Bounds from concavity in the Hubbard model on a chain with triangles, pentagons and four sites per cell at n = 1

Spin-½ electrons move on an infinite one-dimensional lattice with sites A, B, C and D in each cell. Each cell's bonds, with the far end's cell offset in brackets, are of five types:
  α: A–B
  β: A–C, A–D
  γ: C–D
  δ: B–C(1), D–B(1)
  ζ: C–D(1)
Coordination numbers are 3 for A and B, and 4 for C and D.

  H = −Σ_bonds t T_ij + Σ_sites U d_i,

with T_ij = Σ_σ (c†_iσ c_jσ + h.c.), n_i = n_i↑ + n_i↓ and d_i = n_i↑ n_i↓. Here t = 1 and U = 4. There is n = 1 electron per site, and e is the ground-state energy per site. What do energy bounds at other values of U prove about w = ⟨∂H/∂U⟩ per site, in any ground state at U = 4?

Bounds on e and w are rounded outwards (lower ones down, upper ones up). Gaps come from the printed numbers.

Here w = 0.25⟨d_i on A⟩ + 0.25⟨d_i on B⟩ + 0.5⟨d_i on C and D⟩, averaged over equivalent terms. The ground state at U = 4 is a trial state at any other U, so e(U) ≤ e(4) + (U − 4)w. A lower bound at a larger U therefore limits w from below, and one at a smaller U from above.

Lower bounds come from Anderson's argument. In a symmetry-averaged state equivalent terms have equal means, so one cell of H − μ Σ n_i has the same mean as any cluster operator h with the same total coefficient for each type of term. That mean is at least the lowest level of h over all particle numbers, or the sum of these if several clusters share h. The equivalent sites are C ~ D. The coefficients are optimized on the sites A0 B0 C0 D0 (I) and B0 A1 C1 D2 (II), and then on B0 C0 A1 B1 C1 D1 B2 D2, there with T_ij and S_i·S_j allowed on further pairs (S_i the spin at i), in 6 s a point. Sites are named by position, so B1 is site B of cell 1. Upper bounds are from matrix-product states of bond dimension up to 56. The gap between the two is given relative to the energy that the upper bound gains over uncorrelated sites, filled at random so as to minimize just the on-site terms. These have energy 0.

At U = 4, with sites numbered from 1 as listed, the coefficients on four sites, at μ = 1.7, round to
  h on I = −T_12 − 1.49(T_13 + T_14)/2 − T_34 + 4 d_1 + 0.69 d_2 + 3.33(d_3 + d_4)/2 − 1.7 n_1 + 0.34 n_2 − 1.36(n_3 + n_4)/2.
  h on II = −0.51 T_23 − 2 T_13 − T_34 + 3.31 d_1 + 4.67 d_3 − 2.04 n_1 − 2.04 n_3.
With 0, 1, 2, … electrons the lowest levels are about 0.00, −2.91, −5.09, −5.47, −5.541, −4.33, −2.53, −0.55, 2.58 on I; 0.00, −4.20, −6.99, −7.103, −7.103, −7.103, −7.066, −4.44, −0.18 on II. The proved minima give e ≥ [−5.5414 − 7.1031 + 1.7 × 4]/4 ≥ −1.462.

At U = 8, the coefficients on four sites, at μ = 3.62, round to
  h on I = −T_12 − 1.57(T_13 + T_14)/2 − T_34 + 8 d_1 + 1.06 d_2 + 6.85(d_3 + d_4)/2 − 3.62 n_1 + 0.23 n_2 − 3.01(n_3 + n_4)/2.
  h on II = −0.43 T_23 − 2 T_13 − T_34 + 6.94 d_1 + 9.15 d_3 − 3.85 n_1 − 4.24 n_3 + 0.01 n_4.
The levels are about 0.00, −4.46, −7.36, −8.16, −8.321, −6.75, −4.77, −1.85, 3.11 on I; 0.00, −6.16, −10.02, −10.100, −10.099, −10.097, −10.01, −6.40, −0.07 on II. The proved minima give e ≥ [−8.3206 − 10.1003 + 3.62 × 4]/4 ≥ −0.986. A separate certificate, not shown, has less rounded coefficients, and its own minima over all particle numbers give −0.985.

The table's other lower bounds, including all those on 8 sites, come from separate certificates that are not shown. Unless stated otherwise, what follows uses the better lower bound in each row.
U | lower bound, 4 sites | lower bound, 8 sites | upper bound | gap
0 | −2.272 | −1.918 | – | –
1 | −2.031 | −1.681 | – | –
2 | −1.817 | −1.469 | −1.158 | 27%
3 | −1.628 | −1.281 | – | –
4 | −1.462 | −1.118 | −0.807 | 39%
6 | −1.190 | −0.859 | – | –
8 | −0.985 | −0.678 | −0.446 | 52%
12 | −0.716 | −0.466 | – | –
16 | −0.555 | −0.353 | – | –

The chords from U = 4 are:
  to 0: w ≤ (−0.807 + 1.918)/4 ≤ 0.278
  to 1: w ≤ (−0.807 + 1.681)/3 ≤ 0.292
  to 2: w ≤ (−0.807 + 1.469)/2 ≤ 0.331
  to 3: w ≤ (−0.807 + 1.281) ≤ 0.474
  to 6: w ≥ (−0.859 + 0.807)/2 ≥ −0.026
  to 8: w ≥ (−0.678 + 0.807)/4 ≥ 0.032
  to 12: w ≥ (−0.466 + 0.807)/8 ≥ 0.042
  to 16: w ≥ (−0.353 + 0.807)/12 ≥ 0.037
So 0.042 ≤ w ≤ 0.278, from U = 12 and 0. The trial state has 0.148 (uncertified). With four sites the range is 0.021 to 0.367. The short chord to 6 is not the best, and over so small a step the gap 0.311 amounts to 0.16 in w.

At U = 2 the best chords go to 8 and 0: w ≥ (−0.678 + 1.158)/6 ≥ 0.080 and w ≤ (−1.158 + 1.918)/2 ≤ 0.380, against 0.202 in the trial state.
At U = 8 the best chords go to 16 and 3: w ≥ (−0.353 + 0.446)/8 ≥ 0.011 and w ≤ (−0.446 + 1.281)/5 ≤ 0.167, against 0.051 in the trial state.
These two ranges overlap, so they do not prove that w changes at all. Concavity also fills in the table: e(5) is at least the average of −1.118 and −0.859, so at least −0.989, and at most −0.807 + 1 × (0.278) ≤ −0.529.